Tsirelson's bound for a Bell operator with 6 + 4 observables

Hermitian operators Aᵢ on one system and Bⱼ on another all square to 1. Let E₀ be the least mean of H over all such operators and all states. Does the bound for numbers ±1 still hold?
  (a) H = A₁(2B₁ + 2B₂) + A₂(2B₁ + 3B₂) + A₃(3B₁ − 2B₂ + 3B₃ + 3B₄) + A₄(3B₂ − 3B₃) + A₅(B₂ + B₃ − 3B₄) + A₆(B₂ − 2B₄)
  (b) H = A₁(B₁ + B₂) + A₂(B₁ − B₂) + A₃(B₁ + B₂ − B₃ − B₄) + A₄(B₂ + B₃) + A₅(B₂ − B₃ − B₄) + A₆(B₂ − B₄)
  (c) H = A₁(B₁ + B₂) + A₂(B₁ − B₂) + A₃(B₁ + B₂ − B₃ − B₄) + A₄(B₂ + B₃) + A₅(B₂ − B₃ + B₄) + A₆(B₂ + B₄)

Bounds are rounded outwards (lower ones down, upper ones up). Percentages come from the rounded numbers as printed.

(a) Write H = Σ AᵢCᵢ. With numbers ±1, the best A's give −Σ|Cᵢ|, and B₁ = 1 loses nothing. The signs of the B's give Σ|Cᵢ| = 18 for ++++, 18 for +++−, 20 for ++−+, 26 for ++−−, 24 for +−++, 16 for +−+−, 14 for +−−+, 4 for +−−−. So classically H ≥ −26.

For operators, with braces for anticommutators,
  C₁² = 8 + 4{B₁, B₂}
  C₂² = 13 + 6{B₁, B₂}
  C₃² = 31 − 6{B₁, B₂} + 9{B₁, B₃} + 9{B₁, B₄} − 6{B₂, B₃} − 6{B₂, B₄} + 9{B₃, B₄}
  C₄² = 18 − 9{B₂, B₃}
  C₅² = 11 + {B₂, B₃} − 3{B₂, B₄} − 3{B₃, B₄}
  C₆² = 5 − 2{B₂, B₄}
Weights are chosen roughly in proportion to 1/√⟨Cᵢ²⟩ at a numerical minimum of ⟨H⟩. The anticommutators cancel or fit into squares: W = 6C₁² + 4C₂² + 2C₃² + 3C₄² + 6C₅² + 6C₆² = 312 + 36{B₁, B₂} + 18{B₁, B₃} + 18{B₁, B₄} − 33{B₂, B₃} − 42{B₂, B₄} = 480 − [(6/7)(−3B₁ + 7B₂ + 7B₄)² + (9/14)(4B₁ − 7B₂ − 7B₃)² + (3/2)(B₂ + B₃)²] ≤ 480. As ⟨AᵢCᵢ⟩² ≤ ⟨Cᵢ²⟩, Cauchy–Schwarz gives ⟨H⟩² ≤ (1/6 + 1/4 + 1/2 + 1/3 + 1/6 + 1/6)·480 = 760, and E₀ ≥ −2√190 ≥ −27.5681.

In a singlet, spin components along unit vectors a and b have the mean product −a·b, so an Aᵢ along Cᵢ gives minus its length. With Pauli matrices Z and X, take B₁ = Z, B₂ = (5/13)Z + (12/13)X, B₃ = −X, B₄ = −X. Then
  C₁ = (36/13)Z + (24/13)X, of length 12√13/13
  C₂ = (41/13)Z + (36/13)X, of length √2977/13
  C₃ = (29/13)Z − (102/13)X, of length √11245/13
  C₄ = (15/13)Z + (75/13)X, of length 15√26/13
  C₅ = (5/13)Z + (38/13)X, of length √1469/13
  C₆ = (5/13)Z + (38/13)X, of length √1469/13
and ⟨H⟩ ≤ −27.4624, which breaks the classical bound.

Hence −27.5681 ≤ E₀ ≤ −27.4624, a gap of 7.2% of the trial state's violation of the classical bound (27.4624 − 26 = 1.4624).

(b) The signs of the B's give Σ|Cᵢ| = 5 for ++++, 9 for +++−, 5 for ++−+, 11 for ++−−, 9 for +−++, 3 for +−+−, 7 for +−−+, 7 for +−−−. So classically H ≥ −11.

For operators,
  C₁² = 2 + {B₁, B₂}
  C₂² = 2 − {B₁, B₂}
  C₃² = 4 + {B₁, B₂} − {B₁, B₃} − {B₁, B₄} − {B₂, B₃} − {B₂, B₄} + {B₃, B₄}
  C₄² = 2 + {B₂, B₃}
  C₅² = 3 − {B₂, B₃} − {B₂, B₄} + {B₃, B₄}
  C₆² = 2 − {B₂, B₄}
Then W = 3C₁² + 6C₂² + 2C₃² + 6C₄² + 2C₅² + 3C₆² = 50 − {B₁, B₂} − 2{B₁, B₃} − 2{B₁, B₄} + 2{B₂, B₃} − 7{B₂, B₄} + 4{B₃, B₄} = 74 − [(B₁ − B₂ + 2B₃ − 2B₄)² + 2(B₁ + B₂ + 2B₄)² + (B₂ + B₄)²] ≤ 74. So ⟨H⟩² ≤ (1/3 + 1/6 + 1/2 + 1/6 + 1/2 + 1/3)·74 = 148, and E₀ ≥ −2√37 ≥ −12.1656.

Take B₁ = Z, B₂ = (3/5)Z + (4/5)X, B₃ = −Z, B₄ = −(4/5)Z − (3/5)X. Then
  C₁ = (8/5)Z + (4/5)X, of length 4√5/5
  C₂ = (2/5)Z − (4/5)X, of length 2√5/5
  C₃ = (17/5)Z + (7/5)X, of length 13√2/5
  C₄ = −(2/5)Z + (4/5)X, of length 2√5/5
  C₅ = (12/5)Z + (7/5)X, of length √193/5
  C₆ = (7/5)Z + (7/5)X, of length 7√2/5
and ⟨H⟩ ≤ −12.0130, which breaks the classical bound.

Hence −12.1656 ≤ E₀ ≤ −12.0130, a gap of 15% of the trial state's violation of the classical bound (12.013 − 11 = 1.013).

(c) The signs of the B's give Σ|Cᵢ| = 7 for ++++, 7 for +++−, 9 for ++−+, 7 for ++−−, 5 for +−++, 7 for +−+−, 5 for +−−+, 9 for +−−−. So classically H ≥ −9.

For operators,
  C₁² = 2 + {B₁, B₂}
  C₂² = 2 − {B₁, B₂}
  C₃² = 4 + {B₁, B₂} − {B₁, B₃} − {B₁, B₄} − {B₂, B₃} − {B₂, B₄} + {B₃, B₄}
  C₄² = 2 + {B₂, B₃}
  C₅² = 3 − {B₂, B₃} + {B₂, B₄} − {B₃, B₄}
  C₆² = 2 + {B₂, B₄}
Then W = 3C₁² + 3C₂² + 2C₃² + 4C₄² + 2C₅² + 2C₆² = 38 + 2{B₁, B₂} − 2{B₁, B₃} − 2{B₁, B₄} + 2{B₂, B₄} = 48 − [2(B₁ + B₃)² + 2(B₁ − B₂ + B₄)²] ≤ 48. So ⟨H⟩² ≤ (1/3 + 1/3 + 1/2 + 1/4 + 1/2 + 1/2)·48 = 116, and E₀ ≥ −2√29 ≥ −10.7704.

Take B₁ = Z, B₂ = X, B₃ = −Z, B₄ = −(3/5)Z + (4/5)X. Then
  C₁ = Z + X, of length √2
  C₂ = Z − X, of length √2
  C₃ = (13/5)Z + (1/5)X, of length √170/5
  C₄ = −Z + X, of length √2
  C₅ = (2/5)Z + (9/5)X, of length √85/5
  C₆ = −(3/5)Z + (9/5)X, of length 3√10/5
and ⟨H⟩ ≤ −10.5915, which breaks the classical bound.

Hence −10.7704 ≤ E₀ ≤ −10.5915, a gap of 11% of the trial state's violation of the classical bound (10.5915 − 9 = 1.5915).